Casimir bounds for Cr₁₂ as a closed ladder of 6 rungs with crossed diagonals

All 12 sites are Cr³⁺ (s = 3/2). H = Σ J Sᵢ·Sⱼ over 30 bonds (model values, cm⁻¹):
J = 20 on 1–7, 1–8, 1–12, 2–7, 2–8, 2–9, 3–8, 3–9, 3–10, 4–9, 4–10, 4–11, 5–10, 5–11, 5–12, 6–7, 6–11, 6–12
J = 10 on 1–2, 1–6, 2–3, 3–4, 4–5, 5–6, 7–8, 7–12, 8–9, 9–10, 10–11, 11–12
Bound E₀, the lowest of its 1.7×10⁷ energies, by splitting H into solvable pieces.

Bounds are rounded outwards (lower ones down, upper ones up). Gaps, the slack and its shares come from the printed numbers.

If H is a sum of pieces, E₀ is at least the sum of their lowest eigenvalues. S(A) sums the spins on the sites A, so S(A)² = Σ s(s+1) + 2Σ Sᵢ·Sⱼ. Two such spins of sizes a and b, coupled to c (written a ⊗ b → c), have S(A)·S(B) = [c(c+1) − a(a+1) − b(b+1)]/2. Images are under the 24 symmetries generated by (2 6)(3 5)(8 12)(9 11), (1 7)(2 8)(3 9)(4 10)(5 11)(6 12) and (1 2 3 4 5 6)(7 8 9 10 11 12).

Minimizing each bond, E₀ ≥ −12×10×(3/2)×(3/2 + 1) − 18×20×(3/2)×(3/2 + 1) = −1800. That would need S₁·S(2,6,7,8,12) = −5×3.75 = −18.75, below its minimum −12.75.

A star is a site with some of its neighbours. A linear program shares the couplings among stars:
  5 S₁·S(2,7,8,12) ≥ −5×(3/2)×(6 + 1) = −52.5 [24 images]
Pairs in several pieces get their full J: 2×5 = 10 on 1–2; 4×5 = 20 on 1–7, 1–8 (and pairs equivalent by symmetry). So E₀ ≥ −24×52.5 = −1260. No weights do better: ⟨Sᵢ·Sⱼ⟩ = −2.25 on 1–2, 1–8; −3.75 on 1–7 (and images) obeys all such inequalities at this energy. But it makes S(1,2,7,8)² = 15 + 2×(−4×2.25 − 2×3.75) = −18, below its minimum 0.

Adding triangles and tetrahedra:
  5 S(1,2,7,8)² ≥ 0 [6 images]
  5 S₁·S(8,12) ≥ −5×(3/2)×(3 + 1) = −30 [12 images]
Pairs in several pieces get their full J: 2×10 = 20 on 1–7; 10 + 2×5 = 20 on 1–8 (and pairs equivalent by symmetry). Subtract the squares' s(s+1) terms, 120×3.75 = 450. So E₀ ≥ −12×30 − 450 = −810. Bicliques such as S(1,7)·S(2,6,8,12) gain nothing.

S(A)², S(B)² and S(A)·S(B) commute, so mixed pieces are solvable too, bonded or not:
  (25/8) S₁·S(2,7,8,12) + (75/128) S(2,7,8,12)² is least at 3/2 ⊗ 4 → 5/2: (25/8)×(−15/2) + (75/128)×20 = −375/32 [24 images]
  −(75/64) S₁·S(2,3,9) + (45/128) S(2,3,9)² is least at 3/2 ⊗ 5/2 → 4: −(75/64)×(15/4) + (45/128)×(35/4) = −675/512 [24 images]
  (15/8) S₁·S(8,12) ≥ −(15/8)×(3/2)×(3 + 1) = −45/4 [12 images]
Pairs in several pieces get their full J: 2×25/8 + 4×75/64 + 2×45/64 − 2×75/64 = 10 on 1–2; 2×75/64 − 2×75/64 = 0 on 1–3, 1–9; 4×25/8 + 4×75/64 + 4×45/64 = 20 on 1–7; 4×25/8 + 2×15/8 + 2×75/64 + 2×45/64 = 20 on 1–8 (and pairs equivalent by symmetry). Subtract the squares' s(s+1) terms, (1305/16)×(15/4) = 19575/64. So E₀ ≥ −24×375/32 − 24×675/512 − 12×45/4 − 19575/64 = −3015/4.

Any state's mean energy bounds E₀ from above. A collinear state with 2, 4, 6, 8, 10, 12 down frustrates 1–7, 2–8, 3–9, 4–10, 5–11, 6–12 and gives −12×45 − 12×22.5 + 6×45 = −540. In a coupled state Sᵢ acts as gᵢS(A) (projection theorem), with g = 1 at first. Joining A to B adds the energy K times the product S(A)·S(B), where K = Σ J gᵢgⱼ over the bonds between them:
  Align S(1,3) to 3: g = 1/2.
  Align S(2,6) to 3: g = 1/2.
  Align S(9,11) to 3: g = 1/2.
  Align S(10,12) to 3: g = 1/2.
  S₅ with S(10,12), 3/2 ⊗ 3 → 3/2: product (3.75 − 3.75 − 12)/2 = −6, K = 2×20×(1/2) = 20, energy −120; g scales by (3.75 − 6)/3.75 = −3/5 and 8/5.
  S₄ with S(9,11), 3/2 ⊗ 3 → 3/2: product (3.75 − 3.75 − 12)/2 = −6, K = 2×20×(1/2) = 20, energy −120; g scales by (3.75 − 6)/3.75 = −3/5 and 8/5.
  S(5,10,12) with S₈, 3/2 ⊗ 3/2 → 3: product (12 − 3.75 − 3.75)/2 = 2.25, K = 0, energy 0; g scales by 1/2 and 1/2.
  S(1,3) with S(5,8,10,12), 3 ⊗ 3 → 0: product (0 − 12 − 12)/2 = −12, K = 2×20×(1/2)×(1/2) + 2×20×(2/5)×(1/2) = 18, energy −216.
  S(2,6) with S₇, 3 ⊗ 3/2 → 3/2: product (3.75 − 12 − 3.75)/2 = −6, K = 2×20×(1/2) = 20, energy −120; g scales by (12 − 6)/3.75 = 8/5 and −3/5.
  S(2,6,7) with S(4,9,11), 3/2 ⊗ 3/2 → 0: product (0 − 3.75 − 3.75)/2 = −3.75, K = 2×20×(4/5)×(4/5) = 25.6, energy −96.
So E₀ ≤ −3×120 − 216 − 96 = −672, with S = 0.

method | certified E₀ | relative gap to −709.74
30 bonds | ≥ −1800.00 | 154%
+ 312 stars | ≥ −1260.00 | 78%
+ 30 triangles and tetrahedra | ≥ −810.00 | 14%
+ 72 bicliques | ≥ −810.00 | 14%
60 pieces as above | ≥ −753.75 | 6.2%
SDP, ⟨O†O⟩ ≥ 0 for O linear in the spins (7 moments, <0.1 s) | ≥ −900.01 | 27%
SDP, O quadratic (135 moments, 0.2 s) | ≥ −717.72 | 1.1%
collinear | ≤ −540.00 | 24%
coupled | ≤ −672.00 | 5.3%
matrix-product state (80 multiplets kept, S = 0, 3 s) | ≤ −709.74 | 0

Uncertified ⟨Sᵢ·Sⱼ⟩, averaged over images, in the matrix-product state (coupled state in brackets): 1.55 (0.00) on 1–2, −1.96 (0.00) on 1–7, −2.75 (−2.80) on 1–8. The last split's slack, −709.74 + 753.75 = 44.01, divides among its pieces by how far their means in that state (from unrounded correlations) exceed their minima:
piece | mean | minimum | share with images
3.125 S₁·S(2,7,8,12) + (75/128) S(2,7,8,12)² | −10.86 | −375/32 | 47%
−(75/64) S₁·S(2,3,9) + (45/128) S(2,3,9)² | −0.80 | −675/512 | 28%
1.875 S₁·S(8,12) | −10.32 | −11.25 | 25%